Temple's inequality for a cosh-type well on the line

(a) A particle on the line has H = −d²/dx² + V with V = (1/2) cosh⁴x − 10 sech²x (ħ²/2m = 1). E₀ is its lowest energy. Enclose E₀ from the mean and variance of H in simple states, with a proved bound on the next level.
(b) As in (a), with V = (1/2) cosh⁴x − 16 sech²x.

Bounds are rounded outwards (lower ones down, upper ones up), and energy variances are rounded up. Gaps and percentages come from the rounded numbers as printed.

(a) The ground state has no node, so work among even states. Put y = sech²x ∈ (0, 1], so that y′ = −2y tanh x, tanh²x = 1 − y and V = 1/(2y²) − 10y.

Let E₁ be the next level in this sector. The Pöschl–Teller potential V₀ = −20y has levels eₙ = −(4 − 2n)² for n < 2, and a continuum from 0. Since
  y²(V − V₀ − 55/8) = 1/2 − 55y²/8 + 10y³ = 10y(y − 1/2)² + (25/8)(y − 2/5)² ≥ 0
min–max gives E₁ ≥ −4 + 55/8 = 23/8.

If E₁ ≥ ρ, then (H − E₀)(H − ρ) ≥ 0, so a state of mean energy η < ρ and variance σ² gives Temple's bounds η − σ²/(ρ − η) ≤ E₀ ≤ η. Take ρ = 23/8.

For ψ = φ = (sech x)^(9/2), (H + 81/4)ψ = (1/(2y²) + 59y/4)φ. Averaging over the normalized φ², ⟨yⁿ⁺¹⟩/⟨yⁿ⟩ = (2n + 9)/(2(n + 5)), so ⟨1/y⁴⟩ = 128/35, ⟨1/y²⟩ = 48/35, ⟨1/y⟩ = 8/7, ⟨y⟩ = 9/10 and ⟨y²⟩ = 33/40. Then
  (ψ, (H + 81/4)ψ) = ⟨1/(2y²) + 59y/4⟩ = 24/35 + 531/40 = 3909/280
  ‖(H + 81/4)ψ‖² = ⟨1/(4y⁴) + 59/(4y) + 3481y²/16⟩ = 32/35 + 118/7 + 114873/640 = 883727/4480
so η = −81/4 + 3909/280 = −1761/280 and σ² = 883727/4480 − (3909/280)² < 2.36. Thus E₀ ≥ −1761/280 − 2.36/(23/8 + 1761/280) > −6.547.

So −6.547 ≤ E₀ ≤ −6.289, a gap of 8.5% of the zero-point energy (3.05). Numerically (uncertified) E₀ ≈ −6.4496. On the same scale the lower bound misses it by 3.2%, and the upper by 5.3%. Weinstein's η − σ, which is first order in σ, gives only E₀ ≥ −7.826 for this state.

(b) Put y = sech²x ∈ (0, 1], so that y′ = −2y tanh x, tanh²x = 1 − y and V = 1/(2y²) − 16y.

The Pöschl–Teller potential V₀ = −20y has levels eₙ = −(4 − 2n)² for n < 2, and a continuum from 0. Since
  y²(V − V₀ − 15/4) = 1/2 − 15y²/4 + 4y³ = (y − 5/8)²(5/4 + 4y) + 3/256 ≥ 0
min–max gives E₁ ≥ −4 + 15/4 = −1/4.

Take ρ = −1/4.

For ψ = φ = (sech x)^(9/2), (H + 81/4)ψ = (1/(2y²) + 35y/4)φ. Averaging over the normalized φ², ⟨yⁿ⁺¹⟩/⟨yⁿ⟩ = (2n + 9)/(2(n + 5)), so ⟨1/y⁴⟩ = 128/35, ⟨1/y²⟩ = 48/35, ⟨1/y⟩ = 8/7, ⟨y⟩ = 9/10 and ⟨y²⟩ = 33/40. Then
  (ψ, (H + 81/4)ψ) = ⟨1/(2y²) + 35y/4⟩ = 24/35 + 63/8 = 2397/280
  ‖(H + 81/4)ψ‖² = ⟨1/(4y⁴) + 35/(4y) + 1225y²/16⟩ = 32/35 + 10 + 8085/128 = 331871/4480
so η = −81/4 + 2397/280 = −3273/280 and σ² = 331871/4480 − (2397/280)² < 0.793. Thus E₀ ≥ −3273/280 − 0.793/(−1/4 + 3273/280) > −11.759.

So −11.759 ≤ E₀ ≤ −11.689, a gap of 1.9% of the zero-point energy (3.77). Numerically (uncertified) E₀ ≈ −11.7257. On the same scale the lower bound misses it by 0.88%, and the upper by 0.97%. Weinstein's η − σ, which is first order in σ, gives only E₀ ≥ −12.580 for this state.